Grand potential of free fermions on the PtS net with two types of bond at T = 1/2

The infinite PtS net has sites A, B, C and D in each cell (r₁,r₂,r₃). With a bare letter meaning cell 0, the bonds of type 1 are the translates of A–B, A–B(−1,0,0), B–C and B–C(0,−1,0); those of type 2 are the translates of A–D(0,0,−1), A–D(−1,0,−1), C–D and C–D(0,1,0). Spinless fermions hop with the one-particle matrix h, whose elements are −2 on type 1 and −1 on type 2, with site energies 1 measured from the chemical potential. With Boltzmann's constant 1, bound W = 1/2 − T ln 2 − Ω, where Ω is the grand potential per site.

Bounds are rounded outwards (lower ones down, upper ones up), and the gaps between them come from the printed numbers.

Over h's eigenvalues ε, Ω = ⟨ε⟩/2 − T⟨ln 2cosh(ε/2T)⟩. So W is the mean of g(x) = (1/2) ln cosh(√x) over the spectrum of x = h². As a sum of T ln(1 + x/ν²) over Matsubara frequencies ν, g has derivatives of alternating sign. The absolute entries of h map the site weights (4, 5, 4, 3) to (30, 37, 30, 19), at most 15/2 times as much, so x ≤ 225/4.

Summing the squares in a row of hᵏ gives the diagonal of h²ᵏ.
At A and C, h²: 2×2² + 3×1² = 11; h⁴: 11² + 2×5² + 6×4² + 2×2² + 4×1² = 279; h⁶: 2×52² + 31² + 2×20² + 2×15² + 4×12² + 2×10² + 6×8² + 2×5² + 6×4² + 4×3² + 4×2² + 4×1² = 8981; h⁸: 279² + 2×192² + 2×164² + 4×144² + 2×72² + 2×40² + 4×36² + 2×34² + 6×32² + 2×25² + 10×20² + 4×17² + 8×16² + 12×8² + 8×5² + 12×4² = 325127.
At B, h²: 4×2² + 1² = 17; h⁴: 17² + 10×4² + 4×2² = 465; h⁶: 4×52² + 49² + 6×12² + 4×10² + 8×8² + 4×6² + 4×4² + 8×2² = 15233; h⁸: 465² + 4×192² + 4×168² + 2×124² + 4×72² + 4×40² + 12×32² + 8×20² + 6×16² + 12×10² + 16×8² + 8×4² = 553841.
At D, h²: 5×1² = 5; h⁴: 5² + 2×4² + 8×2² + 4×1² = 93; h⁶: 4×20² + 13² + 2×12² + 4×8² + 4×6² + 4×5² + 8×4² + 4×3² + 8×1² = 2729; h⁸: 2×124² + 93² + 8×72² + 4×32² + 4×30² + 8×20² + 10×16² + 12×10² + 8×8² + 4×5² + 16×4² + 4×2² = 96413.

For k = 0, 1, …, the moments mₖ = ⟨xᵏ⟩ begin 1, 11, 279, 8981, 325127, 12652601, 517592481, 21970359527. The means of (225/4 − x)xᵏ begin 181/4, 1359/4, 26851/4, 720217/4, 22543171/4, 776465301/4.

A Gauss, Radau or Lobatto rule replaces the spectrum by a few weighted nodes with the same moments up to order K, fixing none, one or both ends of x's range as nodes. The others are the roots of a polynomial that is orthogonal under the weight which vanishes at those ends. The rule integrates a Hermite interpolant of g, whose remainder has one sign, so rules with a node at 0 give lower bounds and the others upper bounds.
K = 1: Lobatto gives (181/225) g(0) + (44/225) g(225/4), so W ≥ 0.665.
   Gauss gives g(11), so W ≤ 1.313.
K = 2: Radau gives (158/279) g(0) + (121/279) g(279/11), so W ≥ 0.941.
   Radau gives 0.9284 g(1359/181) + 0.07164 g(225/4) ≈ 0.952 + 0.244, so W ≤ 1.196.
K = 3: Lobatto gives 0.49874 g(0) + 0.47122 g(19.76) + 0.030040 g(225/4) ≈ 0 + 0.884 + 0.102, so W ≥ 0.986.
   Gauss, from the roots of 79x² − 2956x + 10475, gives 0.76140 g(3.9635) + 0.2386 g(33.45) ≈ 0.5011 + 0.6073, so W ≤ 1.109.
K = 4: Radau, from the roots of 10475x² − 535349x + 5026036, gives 0.4098 g(0) + 0.45017 g(12.394) + 0.14002 g(38.713) ≈ 0 + 0.6366 + 0.3871, so W ≥ 1.023.
   Radau, from the roots of 215225x² − 6704912x + 18414193, gives 0.6990 g(3.044) + 0.2864 g(28.11) + 0.01461 g(225/4) ≈ 0.378 + 0.660 + 0.050, so W ≤ 1.088.
K = 5: Lobatto, from the roots of x² − 43.8234x + 335.898, gives 0.3717 g(0) + 0.4365 g(9.902) + 0.1841 g(33.92) + 0.007716 g(225/4) ≈ 0 + 0.536 + 0.472 + 0.026, so W ≥ 1.034.
   Gauss, from the roots of 1029861x³ − 66278021x² + 1004690132x − 1809205234, gives 0.6103 g(2.076) + 0.3030 g(20.03) + 0.08672 g(42.25) ≈ 0.245 + 0.573 + 0.252, so W ≤ 1.070.

Gaps are relative to the last row's midpoint, W ≈ 1.05, and some odd K are skipped.
K | W ≥ | W ≤ | gap/W
6 | 1.043 | 1.064 | 2.0%
7 | 1.047 | 1.059 | 1.1%
8 | 1.0502 | 1.0570 | 0.65%
10 | 1.0526 | 1.0550 | 0.23%
12 | 1.05337 | 1.05424 | 0.083%
14 | 1.05364 | 1.05397 | 0.031%
These rules and 14 exact moments took 0.4 s. The high-temperature series begins 11/4 − 93/8 + 8981/90 − 5527159/5040 ≈ −1006, with growing terms. Over a range of T, K = 8 gives:
T | W ≥ | W ≤
2 | 0.565138 | 0.565140
1 | 0.83751 | 0.83777
1/2 | 1.0502 | 1.0570
1/4 | 1.175 | 1.205
1/8 | 1.239 | 1.290

Now reverse the hopping's sign on the A–D(0,0,−1) bonds.
At A, h²: 2×2² + 3×1² = 11; h⁴: 11² + 6×4² + 2×3² + 2×2² + 4×1² = 247; h⁶: 2×48² + 31² + 6×12² + 2×9² + 6×8² + 2×6² + 6×4² + 6×3² + 4×2² + 4×1² = 7221.
At B, h²: 4×2² + 1² = 17; h⁴: 17² + 9×4² + 4×2² = 449; h⁶: 2×52² + 49² + 2×48² + 5×12² + 2×10² + 8×8² + 6×6² + 2×4² + 8×2² = 14129.
At C, h²: 2×2² + 3×1² = 11; h⁴: 11² + 2×5² + 6×4² + 2×2² + 4×1² = 279; h⁶: 2×52² + 31² + 2×20² + 2×15² + 4×12² + 2×10² + 4×8² + 2×5² + 4×4² + 4×3² + 4×2² + 4×1² = 8821.
At D, h²: 5×1² = 5; h⁴: 5² + 4² + 8×2² + 4×1² = 77; h⁶: 2×20² + 13² + 3×12² + 2×8² + 4×6² + 2×5² + 8×4² + 6×3² + 8×1² = 1913.
The moments become 1, 11, 263, 8021, 275527, 10142441, …, first differing at m₂. With the same K for both models, it takes K = 6 to prove that this lowers Ω, by W ≥ 1.068 against the old bound, W ≤ 1.064.